Extinction rate of a population with infection, pair reproduction and triplet annihilation

Each site of an infinite chain is empty (0) or holds a particle (1). Strings of adjacent sites change as follows:
1 → 0 at rate 1
10 → 11 and 01 → 11 at rate 0.5 each
110 → 111 and 011 → 111 at rate 1 each
111 → 000 at rate 2
Bound the gap α above the empty state: the supremum of the rates at which the mean particle number decays exponentially from every finite start.

Bounds are rounded outwards (lower ones down, upper ones up). The percentage width comes from the printed bounds.

Let [w] count the occurrences of a pattern w, with * for any site, and let a prime denote the expected rate of change. Empty sites can be eliminated, as in [10] = [1] − [11]. Then
[1]′ = [11] − 8[111]
[11]′ = [1] − [11] + [1*1] − 7[111] + [1*11] + [11*1] − 6[1111]
[1*1]′ = 3[11] − 2[1*1] − 5[111] + [1**1] − 0.5[1*11] − 0.5[11*1] − 4[1111] + [1**11] − 3[1*111] + [11**1] − 3[111*1]
[111]′ = 3[11] + [1*1] − 9[111] + 1.5[1*11] + 1.5[11*1] − 7[1111] + 2[11*11] − 6[11111]

Lower bounds. These equations need not close. It is enough to find a combination F, at least a multiple of the particle number, with F′ ≤ −γF in every finite configuration; then α ≥ γ.
- F = [1] has F′ = [11] − 8[111]. On the configurations 1, 11, 101, 111, 1001, 1011, 1101, 1111, −F′/F is 0, −0.50, 0, 2.00, 0, −0.33, −0.33, 3.25. In general −F′ + 0.5F = 0.5[010] + 7.5[111] ≥ 0, which does not show decay.
- F = 10[1] − 7[11] = 3[1] + 7[01] has F′ = −7[1] + 17[11] − 7[1*1] − 31[111] − 7[1*11] − 7[11*1] + 42[1111]. On the configurations 1, 11, 101, 111, 1001, 1011, 1101, 1111, −F′/F is 0.70, −0.23, 1.05, 1.56, 0.70, 0.78, 0.78, 1.32. In general −F′ + 0.24F = 0.06[1] + 16.34[101] + 0.66[111] + 7[0010] + 2.34[0100] + 28[0111] + 4.66[1101] ≥ 0, which does not show decay.
- F = 100[1] − 21[11] − 21[1*1] − 17[111] = 41[1] + 38[01] + 21[001] + 38[011] has F′ = −21[1] + 7[11] + 4[1*1] − 395[111] − 21[1**1] − 36[1*11] − 36[11*1] + 329[1111] − 21[1**11] + 63[1*111] − 21[11**1] − 34[11*11] + 63[111*1] + 102[11111]. On the configurations 1, 11, 101, 111, 1001, 1011, 1101, 1111, −F′/F is 0.21, 0.20, 0.21, 2.00, 0.32, 0.42, 0.42, 2.33. In general −F′ − 0.19F = 0.495[1] + 1.495[101] + 8.715[111] + 346[0111] + 22.505[1001] + 57[1011] + 13.495[1101] + 42[00111] + 1.505[01000] + 42[01101] + 152[01111] + 21[10011] + 19.495[11001] + 76[11011] ≥ 0, so α ≥ 0.19.

Upper bounds. Ending the process once its particles span more than 3 sites only speeds the decay. The shapes 1, 11, 101, 111 then have the generator G = [[−2,1,0,0], [2,−5,0,3], [2,0,−4,1], [0,2,1,−8]]. The vector f = (56, 45, 47, 20) has −Gf = (67, 53, 56, 23) ≤ 1.20f, so α ≤ 1.20. Widths 2, 4, 6, 9, 12 with f optimized give 1.44, 0.947, 0.781, 0.728, 0.7183 (the last in 5 s).

An F with F′ ≥ −γF likewise gives α ≤ γ. Linear programs over the patterns up to each length, verified in integers, give:
length | α ≥ | α ≤ | seconds
1 | fails (≈ −0.50) | 7.00 | 0.2
2 | fails (≈ −0.23) | 2.66 | 0.2
3 | 0.208 | 1.67 | 0.2
4 | 0.672 | 1.17 | 0.3
5 | 0.698 | 0.858 | 0.4
6 | 0.7101 | 0.786 | 0.9
8 | 0.7157 | 0.735 | 16

So 0.7157 ≤ α ≤ 0.7183, a width of 0.36% of the upper bound. Of the lengths tried, 3 is the first to prove exponential extinction.